The size of the ground state of the attractive Hellmann potential, from energies alone

In the continuum in three dimensions, H = −½∇² + V(r) in atomic units, with V(r) = −(1 + 10e^(−2r))/r. Without its wavefunction, bound the ground state's kinetic energy ⟨T⟩, ⟨r²⟩, ⟨1/r⟩, the density at the origin, and the polarizability α, defined by the second-order shift −½αF² under a potential Fz. Each gap is relative to the middle of its interval.

Bounds are rounded outwards (lower ones down, upper ones up), and the least transition energy Δ is rounded down. Gaps and other percentages come from the printed numbers.

Validated node counts give −42.95619 < E < −42.95618 for the ground state, and put the lowest p level above −2.29798. So every dipole transition costs at least Δ = 40.6582. The Thomas–Reiche–Kuhn sum Σ(Eₙ − E)|⟨n|z|0⟩|² = 0.5 then gives ⟨r²⟩ ≤ 1.5/Δ ≤ 0.036893 and ⟨T⟩ ≥ 3Δ/4 ≥ 30.493 (Bertlmann–Martin).

For any f, the ground-state energy E(δ) of H + δf is concave in δ, with slope ⟨f⟩ at 0. So ⟨f⟩ lies between (E(δ) − E)/δ and (E − E(−δ))/δ, which need only lower bounds on E(±δ) and the upper bound on E. A numerical wavefunction was used to choose the size of δ, but any δ gives valid bounds.

For f = T, which changes the mass:
δ | E(δ) above | lower | E(−δ) above | upper | gap
0.1 | −37.68 | 52 | −49.46 | 66 | 24%
0.02 | −41.8145 | 57.0 | −44.1462 | 59.6 | 4.5%
0.004 | −42.72407 | 58.02 | −43.19023 | 58.52 | 0.86%

For f = r², H − δf is unbounded below, which gives no upper bound:
δ | E(δ) above | lower
200 | −38.31647 | 0.0231
40 | −41.94129 | 0.02537
8 | −42.74809 | 0.02601

For f = 1/r:
δ | E(δ) above | lower | E(−δ) above | upper | gap
0.5 | −37.6885 | 10.53 | −48.4828 | 11.06 | 4.9%
0.1 | −41.8819 | 10.74 | −44.0409 | 10.85 | 1.0%
0.02 | −42.74050 | 10.784 | −43.17229 | 10.806 | 0.20%

For f = V′ = 1/r² + 10(1 + 2r)e^(−2r)/r²:
δ | E(δ) above | lower | E(−δ) above | upper | gap
0.001 | −40.5304 | 2425 | −45.6732 | 2718 | 11%
0.0002 | −42.44943 | 2533 | −43.47454 | 2592 | 2.3%
0.00004 | −42.85392 | 2556 | −43.05891 | 2569 | 0.51%

From ⟨T⟩ ≤ 58.52, Heisenberg's inequality gives ⟨r²⟩ ≥ 1.125/⟨T⟩ ≥ 0.019224, and its Coulomb version gives ⟨1/r⟩ ≤ √(⟨T⟩/0.5) ≤ 10.819. The first is exact for a Gaussian and the second for an exponential. At the uncertified true values, ⟨T⟩ ≈ 58.269, ⟨r²⟩ ≈ 0.026192 and ⟨1/r⟩ ≈ 10.795, these two inequalities miss by 26% and at most 0.02%, while the sum rule misses ⟨r²⟩ by 41% and ⟨T⟩ by 48%.

Altogether 0.02601 ≤ ⟨r²⟩ ≤ 0.036893. Since α = 2Σ|⟨n|z|0⟩|²/(Eₙ − E), Cauchy–Schwarz with the sum rule gives α ≥ ⟨r²⟩²/2.25 ≥ 0.00030 (Kirkwood), and replacing each denominator by Δ gives α ≤ 2⟨r²⟩/(3Δ) ≤ 0.00061. By Schwinger's identity, |ψ(0)|² = ⟨V′⟩/(2π) is between 406.8 and 408.9.

The same steps for other parameters, each with its own small δ:
- V = −(1 + 4e^(−2r))/r has Δ = 6.2924 and 4.719 ≤ ⟨T⟩ ≤ 10.94, so 0.1028 ≤ ⟨r²⟩ ≤ 0.2384, which miss the uncertified 0.14649 by 30% and 63%. Concavity gives ⟨r²⟩ ≥ 0.1455, so 0.00940 ≤ α ≤ 0.0253.
- V = −(1 + 4e^(−5r))/r has Δ = 2.1305 and 1.597 ≤ ⟨T⟩ ≤ 6.055, so 0.1857 ≤ ⟨r²⟩ ≤ 0.7041, which miss the uncertified 0.33369 by 44% and 111%. Concavity gives ⟨r²⟩ ≥ 0.3300, so 0.0484 ≤ α ≤ 0.221.
- V = −(1 + 10e^(−0.2r))/r has Δ = 45.314 and 33.98 ≤ ⟨T⟩ ≤ 60.72, so 0.01852 ≤ ⟨r²⟩ ≤ 0.03311, which miss the uncertified 0.024810 by 25% and 33%. Concavity gives ⟨r²⟩ ≥ 0.02466, so 0.000270 ≤ α ≤ 0.000488.
- V = −(1 + 10e^(−r))/r has Δ = 44.047 and 33.03 ≤ ⟨T⟩ ≤ 60.14, so 0.01870 ≤ ⟨r²⟩ ≤ 0.03406, which miss the uncertified 0.025167 by 26% and 35%. Concavity gives ⟨r²⟩ ≥ 0.02501, so 0.000278 ≤ α ≤ 0.000516.
- V = −(1 + 10e^(−5r))/r has Δ = 23.986 and 17.98 ≤ ⟨T⟩ ≤ 49.42, so 0.02276 ≤ ⟨r²⟩ ≤ 0.06254, which miss the uncertified 0.033404 by 32% and 87%. Concavity gives ⟨r²⟩ ≥ 0.03315, so 0.000488 ≤ α ≤ 0.00174.